A four-state model of the dipole moment μ_z of quartet CrN, bounded by hand

CrN has a bond of 1.55 Å, with z pointing from Cr to N. Take the Coulomb Hamiltonian Ĥ of 11 electrons (20 more are frozen) in 9 orbitals: 7σ² 8σ² 3π⁴ 1δ² 9σ¹ of Hartree–Fock (ROHF) in def2-TZVP, and the lowest 2 of the 3 virtual combinations closest to the MINAO space. A is the dipole moment μ_z, Σqz over all charges q, about the centre of nuclear charge (in D).

Keep only the ROHF determinant Φ and the normalized parts 3π² → 4π² of ĤΦ, 3π → 4π of AΦ and 8σ 3π → 9σ 4π of ĤΦ. In that order, rounding defines a finite model. With rows separated by semicolons, the energy above Φ's, in 0.01 Eh, is
H = [0, 29, 0, 9; 29, 120, 35, 10; 0, 35, 62, 5; 9, 10, 5, 80],
and A = −4.244 + 0.1B, with
B = [0, 0, 60, 0; 0, 76, 73, 0; 60, 73, 38, 7; 0, 0, 7, 97].
Enclose ⟨B⟩ in the lowest eigenvector ψ of H, whose eigenvalue is E₀. Bounds are rounded outwards.

The bounds on s² and 2sΔ, and the second proof's energy U, are rounded up before they are used. Widths and the percentage come from the printed numbers.

Without its first row and column, H has Gershgorin discs that start at 120 − 35 − 10 = 75, 62 − 35 − 5 = 22 and 80 − 10 − 5 = 65. By interlacing, its second eigenvalue is at least β = 22. The discs of B give −102 ≤ B ≤ 178. A trial vector with mean energy U and variance σ² is within an angle of ψ whose sine s obeys s² ≤ σ²/(σ² + (β − U)²). If B has mean b and variance Δ² in it, splitting ψ along and across it gives b − 2sΔ − s²(b + 102) ≤ ⟨B⟩ ≤ b + 2sΔ + s²(178 − b).

Φ itself has U = b = 0, σ² = 29² + 9² = 922 and Δ² = 60² = 3600. So s² ≤ 922/(922 + 22²) ≈ 0.656, 2sΔ ≤ 97.2, and ⟨B⟩ lies in [−165, 214].

First-order perturbation theory gives (1, −29/120, 0/62, −9/80), and 20 times that rounds to v = (20, −5, 0, −2). Then v·v = 429, Hv = (−163, −40, −185, −30) and Bv = (0, −380, 821, −194), so U = −3000/429 ≈ −6.9930, σ² = 63294/429 − U² ≈ 98.636, b = 2288/429 ≈ 5.333 and Δ² = 856077/429 − b² ≈ 1967. So s² ≤ 98.636/(98.636 + 28.993²) ≈ 0.106, 2sΔ ≤ 28.9, and ⟨B⟩ lies in [−35, 53].

Correcting each entry but the first by its residual over H_ii − U gives (20, −5 + 75/127, 185/69, −2 + 44/87), and 5 times that rounds to v = (100, −22, 13, −7). Then v·v = 10702, Hv = (−701, 645, 1, 185) and Bv = (780, −723, 4839, −588), so U = −85572/10702 ≈ −7.9959, σ² = 941652/10702 − U² ≈ 24.054, b = 160929/10702 ≈ 15.037 and Δ² = 24892794/10702 − b² ≈ 2100. So s² ≤ 24.054/(24.054 + 29.996²) ≈ 0.0261, 2sΔ ≤ 14.9, and ⟨B⟩ lies in [−3, 35].

A second proof needs no gap. If H + λB − L is positive, its mean in ψ gives λ⟨B⟩ ≥ L − E₀ ≥ L − U, with U = −7.995 from the last v. Each L is just under the lowest eigenvalue of H + λB, found numerically, at the best of 12 round λ of each sign. For λ = 0.05 and L = −7.457 that matrix is [7.457, 29, 3, 9; 29, 131.257, 38.65, 10; 3, 38.65, 71.357, 5.35; 9, 10, 5.35, 92.307]. Eliminating from the last row up, exactly but shown rounded, leaves [6.5795, 28.025, 2.4784; 28.025, 130.1737, 38.0704; 2.4784, 38.0704, 71.0469], then [6.493, 26.697; 26.697, 109.7737], and finally 6.493 − 26.697²/109.7737 ≈ 0.0003. All pivots are positive, so ⟨B⟩ ≥ (−7.457 + 7.995)/0.05 = 10.76.

For λ = −0.1 and L = −10.04 that matrix is [10.04, 29, −6, 9; 29, 122.44, 27.7, 10; −6, 27.7, 68.24, 4.3; 9, 10, 4.3, 80.34]. Eliminating from the last row up, exactly but shown rounded, leaves [9.0318, 27.8798, −6.4817; 27.8798, 121.1953, 27.1648; −6.4817, 27.1648, 68.0099], then [8.414, 30.4687; 30.4687, 110.345], and finally 8.414 − 30.4687²/110.345 ≈ 0.001. All pivots are positive, so ⟨B⟩ ≤ (−10.04 + 7.995)/(−0.1) = 20.45.

The second proof's interval is 3.9 times narrower than the first proof's best. Together they put ⟨B⟩ in [10.76, 20.45], and this model's ⟨A⟩ in [−3.168, −2.199] D. Diagonalization (uncertified) gives E₀ = −8.164, a second eigenvalue of 48.2 against β = 22, and ⟨B⟩ = 15.773, of whose size the width is 61%. With all ⁴A₂ states of these orbitals, ⟨A⟩ would be −2.85; the bounds cover neither the truncation nor the rounding.